21 free fermions in a floor plan of eleven rectangles

· · A · ·
· · B · ·
C D E F G
H I J K ·

The lettered columns are 2, 1, 3, 3 and 2 wide, and the rows, from the top, 1, 2, 1 and 3 high. Spinless fermions fill the lowest 21 levels λₙ of the continuum −∇² in their union, which has hard walls. Bound each level and the total energy. Is Weyl's two-term formula a bound?

Bounds are rounded outwards (lower ones down, upper ones up). Gaps and percentages come from the printed numbers.

With area 47, the Li–Yau bound on the sum is 2π×21²/47 ≥ 58.95. Cutting the region into rectangles, and freeing each side that isn't entirely wall, lowers every level. A rectangle's levels are π² times the sum of (half-waves/length)² along x and y:

piece | size | hard on | levels/π²
AB | 3×3 | left, right, top | (1/3)² + (1/6)² = 5/36; (1/3)² + (1/2)² = 13/36; (2/3)² + (1/6)² = 17/36; too high: (2/3)² + (1/2)² = 25/36
CDEFHIJK | 9×4 | left, bottom | (1/18)² + (1/8)² = 97/5184; (1/6)² + (1/8)² = 25/576; (5/18)² + (1/8)² = 481/5184; (1/18)² + (3/8)² = 745/5184; (7/18)² + (1/8)² = 865/5184; (1/6)² + (3/8)² = 97/576; (5/18)² + (3/8)² = 1129/5184; (1/2)² + (1/8)² = 17/64; (7/18)² + (3/8)² = 1513/5184; (11/18)² + (1/8)² = 2017/5184; (1/2)² + (3/8)² = 25/64; (1/18)² + (5/8)² = 2041/5184; (1/6)² + (5/8)² = 241/576; (5/18)² + (5/8)² = 2425/5184; (11/18)² + (3/8)² = 2665/5184; (13/18)² + (1/8)² = 2785/5184; (7/18)² + (5/8)² = 2809/5184; (1/2)² + (5/8)² = 41/64; too high: (13/18)² + (3/8)² = 3433/5184
G | 2×1 | right, bottom, top | too high: (1/4)² + 1 = 17/16

Hard partitions raise every level:

piece | size | levels/π²
AB | 3×3 | (1/3)² + (1/3)² = 2/9; (1/3)² + (2/3)² = 5/9; (2/3)² + (1/3)² = 5/9; too high: (2/3)² + (2/3)² = 8/9
CDEFHIJK | 9×4 | (1/9)² + (1/4)² = 97/1296; (2/9)² + (1/4)² = 145/1296; (1/3)² + (1/4)² = 25/144; (4/9)² + (1/4)² = 337/1296; (1/9)² + (1/2)² = 85/324; (2/9)² + (1/2)² = 97/324; (1/3)² + (1/2)² = 13/36; (5/9)² + (1/4)² = 481/1296; (4/9)² + (1/2)² = 145/324; (2/3)² + (1/4)² = 73/144; (5/9)² + (1/2)² = 181/324; (1/9)² + (3/4)² = 745/1296; (2/9)² + (3/4)² = 793/1296; (7/9)² + (1/4)² = 865/1296; (1/3)² + (3/4)² = 97/144; (2/3)² + (1/2)² = 25/36; (4/9)² + (3/4)² = 985/1296; (8/9)² + (1/4)² = 1105/1296; too high: (7/9)² + (1/2)² = 277/324
G | 2×1 | too high: (1/2)² + 1 = 5/4

Crouzeix–Raviart levels μₙ on triangles of diameter at most h give 1/λₙ ≤ 1/μₙ + (0.1893h)² (Liu). This proves λ₂₆ ≥ 9.3, which lets the Lehmann–Goerisch method turn 25 piecewise polynomial Ritz functions into lower bounds. Level by level, there are four lower bounds and two upper ones:

n | ≥ cut | ≥ enclosing 11×7 box | ≥ Liu | ≥ Lehmann | ≤ Ritz | ≤ partitioned
1 | 0.184 | 0.282 | 0.618 | 0.62214 | 0.62215 | 0.739
2 | 0.428 | 0.527 | 1.084 | 1.08868 | 1.08869 | 1.105
3 | 0.915 | 0.887 | 1.429 | 1.43669 | 1.43670 | 1.714
4 | 1.370 | 0.935 | 1.787 | 1.79659 | 1.79660 | 2.194
5 | 1.418 | 1.131 | 2.400 | 2.41662 | 2.41664 | 2.567
6 | 1.646 | 1.506 | 2.491 | 2.51014 | 2.51015 | 2.590
7 | 1.662 | 1.539 | 2.851 | 2.87740 | 2.87742 | 2.955
8 | 2.149 | 1.894 | 3.251 | 3.27816 | 3.27817 | 3.565
9 | 2.621 | 2.110 | 3.596 | 3.63096 | 3.63097 | 3.664
10 | 2.880 | 2.139 | 4.026 | 4.06860 | 4.06862 | 4.417
11 | 3.564 | 2.240 | 4.056 | 4.11099 | 4.11103 | 5.004
12 | 3.840 | 2.546 | 4.792 | 4.85478 | 4.85484 | 5.484
13 | 3.855 | 2.844 | 5.072 | 5.14095 | 5.14104 | 5.484
14 | 3.885 | 3.117 | 5.355 | 5.43736 | 5.43742 | 5.514
15 | 4.129 | 3.137 | 5.500 | 5.57998 | 5.58007 | 5.674
16 | 4.616 | 3.304 | 5.769 | 5.86184 | 5.86207 | 6.040
17 | 4.660 | 3.548 | 6.305 | 6.41245 | 6.41272 | 6.588
18 | 5.073 | 3.742 | 6.406 | 6.51010 | 6.51039 | 6.649
19 | 5.302 | 3.851 | 6.442 | 6.54781 | 6.54800 | 6.854
20 | 5.347 | 3.956 | 6.867 | 6.99793 | 6.99826 | 7.502
21 | 6.322 | 4.198 | 7.703 | 7.85579 | 7.85644 | 8.416

Below, bracketing sums the cut and partitioned columns, and the finer Liu row and the last row sum theirs. The other rows are separate runs. Rows with a polynomial degree use Lehmann–Goerisch and Ritz, on meshes that are plain or graded towards the re-entrant corners. Liu's totals are compared with the last upper bound.

method | size | total ≥ | total ≤ | gap/upper | time
bracketing | 3 and 3 pieces | 65.8 | 94.8 | 31% | –
Liu, h = 0.90 | 498 edges | 73.22 | – | 18% | 70 ms
Liu, h = 0.23 | 8328 edges | 87.80 | – | 1.4% | 1.6 s
degree 2 | 147 functions | no bound, as Ritz value 25 is 9.760 | 93.99 | – | 10 ms
degree 3 | 352 functions | 87.6 | 89.6 | 2.2% | 40 ms
degree 3, graded | 658 functions | 88.1 | 89.4 | 1.5% | 60 ms
degree 5, graded | 2766 functions | 89.0359 | 89.0384 | 0.0028% | 0.2 s

With perimeter 36, Weyl's (47λ − 36√λ)/(4π) = n − 1/2 gives 0.833, 1.26, 1.65, 2.03, 2.39, 2.74, 3.08, 3.42, 3.76, 4.09, 4.42, 4.74, 5.07, 5.39, 5.71, 6.02, 6.34, 6.65, 6.97, 7.28, 7.59. It is over 0.6% too high for n = 1, 2, 3, 4, 6, 7, 8, 9, 11, 15, 16, 18, 19 and 20 and over 0.6% too low for n = 5, 12, 13, 14, 17 and 21, so it bounds the levels from neither side. Its total is 91.4.